17 free fermions in a polyomino of 16 squares

· · · A B
C D E F ·
G H I J ·
K L M N ·
O P · · ·

A to P are unit squares. Spinless fermions fill the lowest 17 levels λₙ of the continuum −∇² in their union, which has hard walls. Bound each level and the total energy. What would spin change?

Bounds are rounded outwards (lower ones down, upper ones up). Gaps and percentages come from the printed bounds.

With area 16, the Li–Yau bound on the sum is 2π×17²/16 ≥ 113.4. Cutting the region into rectangles, and freeing each side that isn't entirely wall, lowers every level. A rectangle's levels are π² times the sum of (half-waves/length)² along x and y:

piece | size | hard on | levels/π²
AB | 2×1 | left, right, top | (1/2)² + (1/2)² = 1/2; 1 + (1/2)² = 5/4; too high: (1/2)² + (3/2)² = 5/2
CDGHKLOP | 2×4 | left, bottom, top | (1/4)² + (1/4)² = 1/8; (1/4)² + (1/2)² = 5/16; (1/4)² + (3/4)² = 5/8; (3/4)² + (1/4)² = 5/8; (3/4)² + (1/2)² = 13/16; (1/4)² + 1 = 17/16; (3/4)² + (3/4)² = 9/8; (3/4)² + 1 = 25/16; too high: (1/4)² + (5/4)² = 13/8
EFIJMN | 2×3 | right, bottom | (1/4)² + (1/6)² = 13/144; (1/4)² + (1/2)² = 5/16; (3/4)² + (1/6)² = 85/144; (1/4)² + (5/6)² = 109/144; (3/4)² + (1/2)² = 13/16; (3/4)² + (5/6)² = 181/144; (1/4)² + (7/6)² = 205/144; too high: (5/4)² + (1/6)² = 229/144

Hard partitions raise every level:

piece | size | levels/π²
AB, OP | 2×1 | (1/2)² + 1 = 5/4; 1 + 1 = 2; too high: (3/2)² + 1 = 13/4
CDEFGHIJKLMN | 4×3 | (1/4)² + (1/3)² = 25/144; (1/2)² + (1/3)² = 13/36; (1/4)² + (2/3)² = 73/144; (3/4)² + (1/3)² = 97/144; (1/2)² + (2/3)² = 25/36; (3/4)² + (2/3)² = 145/144; (1/4)² + 1 = 17/16; 1 + (1/3)² = 10/9; (1/2)² + 1 = 5/4; 1 + (2/3)² = 13/9; (3/4)² + 1 = 25/16; (5/4)² + (1/3)² = 241/144; (1/4)² + (4/3)² = 265/144; 1 + 1 = 2; too high: (5/4)² + (2/3)² = 289/144

Crouzeix–Raviart levels μₙ on triangles of diameter at most h give 1/λₙ ≤ 1/μₙ + (0.1893h)² (Liu). This proves λ₂₁ ≥ 21.2, which lets the Lehmann–Goerisch method turn 20 piecewise polynomial Ritz functions into lower bounds. Level by level, there are four lower bounds and two upper ones:

n | ≥ cut | ≥ enclosing 5×5 box | ≥ Liu | ≥ Lehmann | ≤ Ritz | ≤ partitioned
1 | 0.89 | 0.78 | 1.56 | 1.57247 | 1.57248 | 1.72
2 | 1.23 | 1.97 | 3.20 | 3.22013 | 3.22014 | 3.57
3 | 3.08 | 1.97 | 4.19 | 4.22119 | 4.22121 | 5.01
4 | 3.08 | 3.15 | 5.55 | 5.59515 | 5.59517 | 6.65
5 | 4.93 | 3.94 | 6.55 | 6.59414 | 6.59415 | 6.86
6 | 5.82 | 3.94 | 7.41 | 7.47547 | 7.47549 | 9.94
7 | 6.16 | 5.13 | 8.69 | 8.81670 | 8.81676 | 10.49
8 | 6.16 | 5.13 | 9.94 | 10.08553 | 10.08558 | 10.97
9 | 7.47 | 6.71 | 10.50 | 10.60501 | 10.60506 | 12.34
10 | 8.01 | 6.71 | 10.76 | 10.85882 | 10.85888 | 12.34
11 | 8.01 | 7.10 | 12.11 | 12.25839 | 12.25846 | 12.34
12 | 10.48 | 7.89 | 12.42 | 12.57179 | 12.57185 | 14.26
13 | 11.10 | 7.89 | 14.42 | 14.63802 | 14.63813 | 15.43
14 | 12.33 | 9.86 | 15.03 | 15.25095 | 15.25108 | 16.52
15 | 12.40 | 9.86 | 16.19 | 16.39838 | 16.39901 | 18.17
16 | 14.05 | 10.26 | 16.62 | 16.86472 | 16.86535 | 19.74
17 | 15.42 | 10.26 | 17.24 | 17.52272 | 17.52329 | 19.74

Below, bracketing sums the cut and partitioned columns, and the finer Liu row and the last row sum theirs. The other rows are separate runs. Rows with a polynomial degree use Lehmann–Goerisch and Ritz, on meshes that are plain or graded towards the re-entrant corners. Liu's totals are compared with the last upper bound.

method | size | total ≥ | total ≤ | gap/upper | time
bracketing | 3 and 3 pieces | 130 | 197 | 34% | –
Liu, h = 0.50 | 364 edges | 147.5 | – | 15% | 60 ms
Liu, h = 0.13 | 6064 edges | 172.3 | – | 1.3% | 0.9 s
degree 2 | 109 functions | no bound, as Ritz value 20 is 23.44 | 183.4 | – | 10 ms
degree 3 | 259 functions | 172.4 | 175.4 | 1.7% | 40 ms
degree 3, graded | 565 functions | 173.3 | 175.1 | 1.0% | 70 ms
degree 5, graded | 2491 functions | 174.5495 | 174.5521 | 0.0015% | 0.2 s

With spin ½, the 17 particles can share orbitals.

up, down | lower | upper | share of the polarized energy
16, 1 | 158.59 | 158.61 | 91%
15, 2 | 144.95 | 144.96 | 83%
14, 3 | 132.77 | 132.78 | 76%
13, 4 | 123.12 | 123.13 | 71%
12, 5 | 115.07 | 115.08 | 66%
11, 6 | 109.98 | 109.99 | 63%
10, 7 | 106.53 | 106.55 | 61%
9, 8 | 105.76 | 105.77 | 61%